Model of an ion on its second red and first blue sidebands: second level of a sector

A doublet (σz = ±1, σ₊ = σ₋† = |↑⟩⟨↓|) couples to an untruncated oscillator a. In units of a's quantum,
H = a†a + 2.5σz + 0.3(a²σ₊ + a†²σ₋) + 1.5(a†σ₊ + aσ₋).
Enclose the second-lowest eigenvalue E among the states that H connects to |0,↓⟩ (no quanta).

Bounds, which may include a small safety margin, are rounded outwards (lower ones down, upper ones up). Gaps and percentage errors come from the printed numbers.

a²σ₊ annihilates |0,↓⟩, and a†σ₊ and a†²σ₋ alternately generate |0,↓⟩, |1,↑⟩, |3,↓⟩, |4,↑⟩, |6,↓⟩, …. In this chain d(n) = ⟨n|H|n⟩ and β(n) = ⟨n−1|H|n⟩², counting sites from 0.
|3j,↓⟩: d(2j) = 3j − 2.5, β(2j) = 0.09(3j)(3j−1).
|3j+1,↑⟩: d(2j+1) = (3j+1) + 2.5 = 3j + 3.5, β(2j+1) = 2.25(3j+1).
Thus d = −2.5, 3.5, 0.5, 6.5, 3.5, 9.5, 6.5, 12.5, … and β = 0, 2.25, 0.54, 9, 2.7, 15.75, 6.48, 22.5, ….

For any weight q > 0, a link can lower the energy by at most qψ(n)² + (β/q)ψ(n−1)², by a completed square. So H ≥ diag R, with R(n) = d(n) − q(n) − β(n+1)/q(n+1) and q(0) = 0. For the tail, q(2j) = 0.4(3j) and q(2j+1) = 0.75(3j+1) give
R(2j) = 3j − 2.5 − 0.4(3j) − 3 = 1.8j − 5.5,
R(2j+1) = 3j + 3.5 − 0.75(3j+1) − 0.225(3j+2) = 0.075j + 2.3.
Beyond site 8, R(n) ≥ R(9) = 2.6 ≥ x = −0.975, so there the pivots of H − x, eliminated inwards by p(n) = d(n) − x − β(n+1)/p(n+1), are at least q(n). From q(9) = 9.75, rounding down:
p(8): 10.475 − 29.25/9.75 → 7.475
p(7): 13.475 − 11.88/7.475 → 11.885
p(6): 7.475 − 22.5/11.885 → 5.581
p(5): 10.475 − 6.48/5.581 → 9.313
p(4): 4.475 − 15.75/9.313 → 2.783
p(3): 7.475 − 2.7/2.783 → 6.504
p(2): 1.475 − 9/6.504 → 0.091
p(1): 4.475 − 0.54/0.091 → −1.46
p(0): −1.525 + 2.25/1.46 → 0.016
With one negative pivot, Sylvester's law of inertia allows at most one level below x, so E ≥ −0.975.

Cutting the chain after site 8 can only raise each level (Ritz). At x = −0.973, rounding up:
p(8): 10.473 → 10.473
p(7): 13.473 − 11.88/10.473 → 12.339
p(6): 7.473 − 22.5/12.339 → 5.65
p(5): 10.473 − 6.48/5.65 → 9.327
p(4): 4.473 − 15.75/9.327 → 2.785
p(3): 7.473 − 2.7/2.785 → 6.504
p(2): 1.473 − 9/6.504 → 0.09
p(1): 4.473 − 0.54/0.09 → −1.527
p(0): −1.527 + 2.25/1.527 → −0.053
Two are negative, so E < −0.973.

Likewise, with more digits and enough sites to converge, for levels 1 to 3:
level | uncoupled | lower | upper
1 | −2.5 | −2.8667 | −2.8666
2 | 0.5 | −0.9744 | −0.9743
3 | 3.5 | 0.9529 | 0.9530
Levels 1 and 2 stay at least 1.89 apart.

Levels 1 to 3 have the mean spacing D ≈ 1.91. Each row is a separate certificate, whose pivots keep more digits than the worked ones.
last site kept | lower (pivots) | upper (chain cut there) | gap/D | time
1 | −3.70 (tail) | 3.86 | 4.0 | 4 ms
2 | −2.51 | 0.37 | 1.5 | 3 ms
4 | −1.11 | −0.91 | 0.10 | 3 ms
7 | −0.97478 | −0.97399 | 4.1e-4 | 4 ms
9 | −0.974397 | −0.974374 | 1.2e-5 | 4 ms
12 | −0.974384696 | −0.974384652 | 2.3e-8 | 4 ms
(tail): set by the least R further out.

The uncertified eigenvector's largest weights are 75.0% on |3,↓⟩, 16.0% on |4,↑⟩ and 5.6% on |6,↓⟩, with ⟨a†a⟩ ≈ 3.33 and ⟨σz⟩ ≈ −0.637. Second-order perturbation theory about site 2 gives 0.5 − 0.54/3 − 9/6 ≈ −1.180, which is too low by 11% of D.